The 0–0 Franck–Condon factor for ⁸⁸Sr³⁵Cl → ⁸⁸Sr³⁵Cl⁺

In the photoionization of ⁸⁸Sr³⁵Cl, each electronic state has a vibrational Hamiltonian H = −B d²/dρ² + V on ρ = r/rₑ > 0, where r is the bond length and z = 1 − 1/ρ. In cm⁻¹, for the reduced mass 25.017 u, without rotation or electron spin:

⁸⁸Sr³⁵Cl (²Σ⁺): rₑ = 2.606 Å, B = 0.09922, V = 212800z² − 263000z³ − 142000z⁴ + 132000z⁵ + 11000000z⁶, fitted to CCSD(T)/def2-TZVPP energies from 2.35 to 2.96 Å.
⁸⁸Sr³⁵Cl⁺ (¹Σ⁺): rₑ = 2.485 Å, B = 0.1091, V = 294200z² − 311000z³ − 280000z⁴ + 22000z⁵ + 15000000z⁶, fitted to CCSD(T)/def2-TZVPP energies from 2.24 to 2.81 Å.

Outside those ranges each V is only made to keep a single well. These rounded numbers define the problem. Use energy bounds to enclose q, the squared overlap in r of the two exact ground states. All claims are about this model, not about experiment.

Bounds, including any figure marked "at least", are rounded outwards (lower ones down, upper ones up), with Eckart's ε − L and α rounded up, and β − L down. Percentages, ratios and ⟨V⟩ (as ε less the kinetic energy) come from the printed numbers, but ε − L for several functions does not.

If a trial state has energy ε, and L ≤ E₀ and ε < β ≤ E₁, then Eckart's inequality limits its angle α from the ground state: sin²α ≤ (ε − L)/(β − L), in radians. A better L is Temple's, ε − σ²/(β − ε), where σ² is the energy variance. Kratzer's potential D(z − η)² supplies a first L, and β, through its levels D(1 − η)²(1 − g/n²), with g = D/B and n = v + ½ + √(g + ¼).

For ⁸⁸Sr³⁵Cl, V ≥ 172940z² (g = 1743000) gives L = 130.9, and V ≥ 172000z² gives β = 391.2. The state ρ^1461.93 exp(−1460ρ) has kinetic energy 0.09922·1460²/2922.86 = 72.3597 and ⟨V⟩ ≈ 72.7077, so ε ≤ 145.0674. Then sin²α ≤ 14.2/260.3, and α ≤ 0.236. Its energy variance is 16.65, so Temple's bound is L = 144.9997, which gives sin²α ≤ 0.0677/246.2 and α ≤ 0.0166. On a grid, uncertified, α = 0.0047.

For ⁸⁸Sr³⁵Cl⁺, V ≥ 244700z² (g = 2242900) gives L = 163.3, and V ≥ 244000z² gives β = 488.7. The state ρ^1641.8 exp(−1640ρ) has kinetic energy 0.1091·1640²/3282.6 = 89.3911 and ⟨V⟩ ≈ 89.5135, so ε ≤ 178.9046. Then sin²α ≤ 15.7/325.4, and α ≤ 0.222. Its energy variance is 16.35, so Temple's bound is L = 178.8517, which gives sin²α ≤ 0.0529/309.8 and α ≤ 0.0131. On a grid, uncertified, α = 0.0038.

In r the trial states decay as exp(−560.24559r) and exp(−659.95976r), and peak at 2.6094 and 2.4877 Å. With I(n, k) = Γ(n)/kⁿ their overlap is

I(3104.73, 1220.20535)/√(I(2924.86, 1120.49118)·I(3284.6, 1319.91952)) ≈ 0.41317 ≈ cos 1.14486.

Angles between states obey the triangle inequality, so with Temple's bounds the exact states are 1.14486 ± 0.0297 apart, and 0.148 ≤ q ≤ 0.194. The table's later rows mix in neighbouring powers of ρ, equally on both sides, and θ is the angle between the two trial states.

functions | L from | ε − L of ⁸⁸Sr³⁵Cl | α of ⁸⁸Sr³⁵Cl | ε − L of ⁸⁸Sr³⁵Cl⁺ | α of ⁸⁸Sr³⁵Cl⁺ | θ | q | width/0.1707240 | time
1 | Kratzer | 14.2 | 0.236 | 15.7 | 0.222 | 1.1449 | [0.00, 0.60] | 351% | –
1 | Temple | 0.0677 | 0.0166 | 0.0529 | 0.0131 | 1.14486 | [0.148, 0.194] | 27% | 7 ms
3 | Temple | 0.0670 | 0.0166 | 0.0530 | 0.0131 | 1.14497 | [0.148, 0.194] | 27% | 9 ms
5 | Temple | 2.20×10⁻⁵ | 0.000299 | 1.06×10⁻⁵ | 0.000185 | 1.1448585 | [0.17034, 0.17108] | 0.43% | 10 ms
7 | Temple | 2.92×10⁻⁷ | 3.45×10⁻⁵ | 1.92×10⁻⁷ | 2.49×10⁻⁵ | 1.14485120 | [0.170674, 0.170764] | 0.053% | 20 ms
9 | Temple | 4.33×10⁻⁹ | 4.20×10⁻⁶ | 1.27×10⁻⁹ | 2.03×10⁻⁶ | 1.144850892 | [0.1707146, 0.1707240] | 0.0055% | 30 ms

Three functions gain almost nothing over one. From 1 to 9 functions the sum of Temple's two gaps shrinks 2.2×10⁷-fold, but that of the angles, which go as their square roots, only 4800-fold. In the last row ⁸⁸Sr³⁵Cl contributes 67% of the total. Harmonic states exp(−a(r − rₑ)²/2), with a₁ = 215.644 and a₂ = 265.923 Å⁻² and centres 0.121 Å apart, would give q = [2√(a₁a₂)/(a₁ + a₂)]·exp(−0.121²a₁a₂/(a₁ + a₂)) ≈ 0.17396, too high by at least 0.0032. In the Franck–Condon approximation, at least 82.9% of the transitions leave ⁸⁸Sr³⁵Cl⁺ vibrationally excited. The nine functions put the zero-point energies in [145.04834, 145.04835] and [178.88921, 178.88922], so it changes by an amount in [33.84086, 33.84088] cm⁻¹.

Gaps and ratios use the printed bounds unless stated. Intermediate decimals and uncertified values are each rounded from full precision.